Extinction rate of an epidemic with temporary immunity

Each site of an infinite chain is empty (0) or holds a particle (infected, I, or recovered and immune, R). Strings of adjacent sites change as follows:
I → R at rate 1
R → 0 at rate 1
I0 → II and 0I → II at rate 0.25 each
R → I at rate 1
Bound the gap α above the empty state: the supremum of the rates at which the mean particle number decays exponentially from every finite start.

Bounds are rounded outwards (lower ones down, upper ones up). The percentage width comes from the printed bounds.

Let [w] count the occurrences of a pattern w, with * for any site, and let a prime denote the expected rate of change. Empty sites can be eliminated, as in [I0] = [I] − [II] − [IR]. Then
[I]′ = −0.5[I] + [R] − 0.5[II] − 0.25[IR] − 0.25[RI]
[R]′ = [I] − 2[R]
[II]′ = 0.5[I] − 2.5[II] + 0.75[IR] + 0.75[RI] + 0.5[I*I] − 0.5[III] − 0.5[IRI]
[IR]′ = [II] − 3[IR] + [RR] + 0.25[I*R] − 0.25[IIR] − 0.25[IRR]
[RI]′ = [II] − 3[RI] + [RR] + 0.25[R*I] − 0.25[RII] − 0.25[RRI]
[RR]′ = [IR] + [RI] − 4[RR]

Lower bounds. These equations need not close. It is enough to find a combination F, at least a multiple of the particle number, with F′ ≤ −γF in every finite configuration; then α ≥ γ.
- F = 2[I] + [R] has F′ = −[II] − 0.5[IR] − 0.5[RI]. On the configurations I, R, II, IR, RI, RR, −F′/F is 0, 0, 0.25, 0.17, 0.17, 0. In general −F′ = [II] + 0.5[IR] + 0.5[RI] ≥ 0, which does not show decay.
- F = 100[I] + 55[R] − 43[II] − 25[IR] − 25[RI] − 13[RR] = 57[I] + 42[R] + 25[0I] + 13[0R] + 18[I0] + 6[IR] has F′ = −16.5[I] − 10[R] + 7.5[II] + 4.75[IR] + 4.75[RI] + 2[RR] − 21.5[I*I] − 6.25[I*R] + 21.5[III] + 6.25[IIR] + 21.5[IRI] + 6.25[IRR] − 6.25[R*I] + 6.25[RII] + 6.25[RRI]. On the configurations I, R, II, IR, RI, RR, −F′/F is 0.17, 0.18, 0.16, 0.17, 0.17, 0.19. In general −F′ − 0.15F = 1.25[R] + [0I] + 0.5[0R] + 0.5[I0] + 0.45[II] + 0.45[RR] + 21.5[I0I] + 6.25[I0R] + 6.25[R0I] ≥ 0, so α ≥ 0.15.

Upper bounds. Ending the process once its particles span more than 2 sites only speeds the decay. The shapes I, R, II, IR, RI, RR then have the generator G = [[−1.5,1,0.5,0,0,0], [1,−2,0,0,0,0], [0,0,−2.5,1,1,0], [1,0,1,−3.25,0,1], [1,0,1,0,−3.25,1], [0,2,0,1,1,−4]]. The vector f = (40, 25, 38, 40, 40, 36) has −Gf = (16, 10, 15, 16, 16, 14) ≤ 0.400f, so α ≤ 0.400. Widths 1, 2, 3, 5, 7 with f optimized give 0.720, 0.399, 0.276, 0.200, 0.1821 (the last in 1 s).

An F with F′ ≥ −γF likewise gives α ≤ γ. Linear programs over the patterns up to each length, verified in integers, give:
length | α ≥ | α ≤ | seconds
1 | none | 0.382 | 0.2
2 | 0.167 | 0.245 | 0.2
3 | 0.1738 | 0.205 | 0.2
4 | 0.1749 | 0.190 | 0.6
5 | 0.1752 | 0.1823 | 6

So 0.1752 ≤ α ≤ 0.1821, a width of 3.8% of the upper bound. Of the lengths tried, 2 is the first to prove exponential extinction.